Ground state of 15 particles with the logarithmic repulsion −ln r in a 2D Mexican-hat trap

15 identical classical particles move in 2 dimensions, each with the energy U = ρ⁴/4 − ρ²/2 at distance ρ from the centre. Each of the 105 pairs adds v = −ln r, with r the straight-line distance. Enclose the lowest energy E₀ over all configurations.

Bounds are rounded outwards (lower ones down, upper ones up). Gaps come from the printed bounds.

The tangent in r² at r = 2.62 gives v ≥ −0.46318 − 0.07284r² (rounded outwards). As Σ_pairs r² ≤ 15 Σρ², each particle is left with U − 1.0926ρ² ≥ −2.5364, and E₀ ≥ −86.7. A regular 15-gon at ρ = 1.79 has the distances 0.744, 1.456, 2.104, 2.66, 3.1, 3.405, 3.56. Unrounded, they give v = 0.29528, −0.37577, −0.74397, −0.97850, −1.1315, −1.2252, −1.2699, with U = 0.964514, so E₀ ≤ −66.975.

The best of 600 numerical descents (15 mirror lines), with its particles grouped by ρ, and with distances and energies from the unrounded positions:
particles | ρ | azimuths φ (°) | nearest r | ΣU | Σv within
15 | 1.787 | 0 24 48 72 96 120 144 168 192 216 240 264 288 312 336 | 0.743 | 14.278 | −81.254
The total, verified and rounded up, gives E₀ ≤ −66.976.

Let K(x, x′) = Σ_m K_m(ρ, ρ′) cos m(φ − φ′). If each K_m is a positive semidefinite form in a few functions of ρ, then Σ_ij K, with i = j included, is a sum of squares. Subtracting it and sharing the one-body terms among the pairs gives E₀ ≥ 105 min [v − 2K(x, x′) + W(x) + W(x′)] with W = [U − K(x, x)]/14. With functions adapted to the trial configuration above, a semidefinite program picks K at sampled positions, and the minimum is then bounded rigorously on small cells, and far out by the growth of U. Its dual, the relaxed optimum, is a pair distribution that no configuration need have. The table gives its (uncertified) particle count and mean ρ. Gaps are relative to 15a|v′(a)| = 15.0, with a = 0.743 the median nearest distance.
functions for m = 0, 1, … | relaxed optimum | lower bound | gap | seconds
3 1 1 1 | 15 at 1.81 | −73.07 | 41% | 4.9
4 2 2 1 1 1 | 15 at 1.79 | −68.94 | 13% | 6.0
5 3 3 2 2 2 1 1 1 1 | 15 at 1.79 | −67.179 | 1.4% | 6.4
7 5 4 4 4 3 3 2 2 2 1 1 1 1 | 15 at 1.79 | −66.990 | 0.093% | 11

A harmonic costs nothing on a thin ring where its own sum vanishes. On the trial's largest row, the unrounded angles give Σ_ij cos m(φ − φ′) = 0 for m = 1 to 13. Most of the best kernel's gap of 0.014 is lost in passing from sampled positions to whole cells.

In all, −66.990 ≤ E₀ ≤ −66.976, a gap of 0.093% against the tangent's 131%.